Seven particles with a Gaussian well in two dimensions: the lowest level of each permutation symmetry

Seven particles of equal mass move in the two-dimensional continuum at zero total momentum, with H = Σpᵢ²/2m + Σv(rᵢⱼ) over 21 pairs and v(r) = −20 exp(−r²). Units are ħ = m = 1. Functions of their positions are sorted by Young diagrams, from the symmetric [7] to the antisymmetric [1,1,1,1,1,1,1]. Bound the bottom E of the spectrum for each diagram. Which orderings follow?

Bounds and ranges are rounded outwards (lower ends down, upper ends up). Gaps come from the printed numbers.

Pairs. At zero total momentum H is the sum over pairs of ap² + v with a = 2/7 (Hall–Post), so an even pair is above that operator's lowest even level, and an odd pair above its lowest odd one (0 if there is none). These are at least −15.51 and −11.33. On average, even pairs outnumber odd ones by the diagram's content, Σ(column − row).
Stars. H is also half the sum, over each choice of a central particle, of the others moving independently around it in ap² + v with a = 1/6 (Lévy-Leblond). They must fill its levels as if each column of the diagram were one kind of fermion. Let Fₙ be the sum of the lowest n states; labels such as 1p count the levels within a partial wave. A column of length n then contributes [(7 − n)Fₙ + nFₙ₋₁]/2. The lowest states are at or above −16.52 (1s), −13.22 (1p ×2), −10.27 (2s) and −10.10 (1d ×2).
diagram | content | even, odd pairs | pairs: E ≥
[7] | 21 | 21, 0 | −325.8
[6,1] | 14 | 17.5, 3.5 | −311.1
[5,2] | 9 | 15, 6 | −300.7
[5,1,1] | 7 | 14, 7 | −296.5
[4,3] | 6 | 13.5, 7.5 | −294.4
[4,2,1] | 3 | 12, 9 | −288.1
[4,1,1,1] | 0 | 10.5, 10.5 | −281.9
[3,3,1] | 1 | 11, 10 | −284.0
[3,2,2] | −1 | 10, 11 | −279.8
[3,2,1,1] | −3 | 9, 12 | −275.6
[3,1,1,1,1] | −7 | 7, 14 | −267.2
[2,2,2,1] | −6 | 7.5, 13.5 | −269.3
[2,2,1,1,1] | −9 | 6, 15 | −263.1
[2,1,1,1,1,1] | −14 | 3.5, 17.5 | −252.6
[1,1,1,1,1,1,1] | −21 | 0, 21 | −238.0
Stars beat pairs for none of these; for [1,1,1,1,1,1,1] they give 3.5 F₆ ≥ −257.1.

Upper bounds come from one determinant for each column, a product that has exactly that symmetry because the columns fill nested sets of oscillator orbitals, the lowest being exp(−r²/2s), filled in the order x, y, xx, xy, …. With Q quanta, their internal kinetic energy is (Q + 6)/2s, and their potential energy is a sum of Talmi integrals Iₖ, the means of v in the densities r²ᵏ exp(−r²/2s). As v is concave in r², any tangent α + λr² lies above it, and that solvable problem bounds E from the same side (envelope theory). The gap to the best lower bound is relative to the size of the lower bound.
diagram | Q | ⟨V⟩ | s | E ≤ | envelope: E ≤ | gap
[7] | 0 | 21I₀ | 0.0679 | −325.6 | −322.6 | 0.061%
[6,1] | 1 | (35/2)I₀ + (7/2)I₁ | 0.0693 | −310.8 | −307.0 | 0.096%
[5,2] | 2 | (59/4)I₀ + (11/2)I₁ + (3/4)I₂ | 0.0706 | −296.3 | −291.6 | 1.5%
[5,1,1] | 2 | 14I₀ + 7I₁ | 0.0704 | −296.1 | −291.6 | 0.13%
[4,3] | 3 | (51/4)I₀ + 6I₁ + (9/4)I₂ | 0.072 | −282.1 | −276.3 | 4.2%
[4,2,1] | 3 | (23/2)I₀ + (17/2)I₁ + I₂ | 0.0716 | −281.8 | −276.3 | 2.2%
[4,1,1,1] | 4 | (81/8)I₀ + 10I₁ − (11/8)I₂ + (9/4)I₃ | 0.0736 | −268.3 | −261.3 | 4.8%
[3,3,1] | 4 | (39/4)I₀ + (17/2)I₁ + (11/4)I₂ | 0.0729 | −267.6 | −261.3 | 5.8%
[3,2,2] | 4 | 9I₀ + 10I₁ + 2I₂ | 0.0727 | −267.4 | −261.3 | 4.4%
[3,2,1,1] | 5 | (131/16)I₀ + (181/16)I₁ − (27/16)I₂ + (51/16)I₃ | 0.0749 | −254.3 | −246.4 | 7.7%
[3,1,1,1,1] | 6 | (25/4)I₀ + (107/8)I₁ − (7/2)I₂ + (39/8)I₃ | 0.0762 | −240.6 | −231.7 | 10%
[2,2,2,1] | 6 | 6I₀ + (99/8)I₁ − (3/4)I₂ + (27/8)I₃ | 0.0758 | −240.2 | −231.7 | 11%
[2,2,1,1,1] | 7 | (79/16)I₀ + (221/16)I₁ − (63/16)I₂ + (99/16)I₃ | 0.0775 | −227.1 | −217.2 | 14%
[2,1,1,1,1,1] | 8 | 3I₀ + 17I₁ − 8I₂ + 9I₃ | 0.0789 | −213.8 | −202.9 | 15%
[1,1,1,1,1,1,1] | 11 | (173/8)I₁ − (39/2)I₂ + (207/8)I₃ − (53/4)I₄ + (25/4)I₅ | 0.0845 | −176.4 | −161.2 | 26%

What follows. The bounds order 80 of the 105 pairs of diagrams, through chains of these steps: [7] is below [6,1]; [6,1] is below [5,2] and [5,1,1]; [5,2] and [5,1,1] are below [4,3], [4,2,1] and [3,3,1]; [4,3] is below [4,1,1,1], [3,2,2], [3,2,1,1] and [2,2,2,1]; [4,2,1] is below [3,2,2], [3,2,1,1] and [2,2,2,1]; [4,1,1,1], [3,3,1] and [3,2,2] are below [3,1,1,1,1], [2,2,1,1,1] and [2,1,1,1,1,1]; and more. Among them is [5,1,1] < [4,3], where neither diagram comes from the other by moving boxes downwards. The step from [7] to [6,1] costs between 14.50 and 15.00.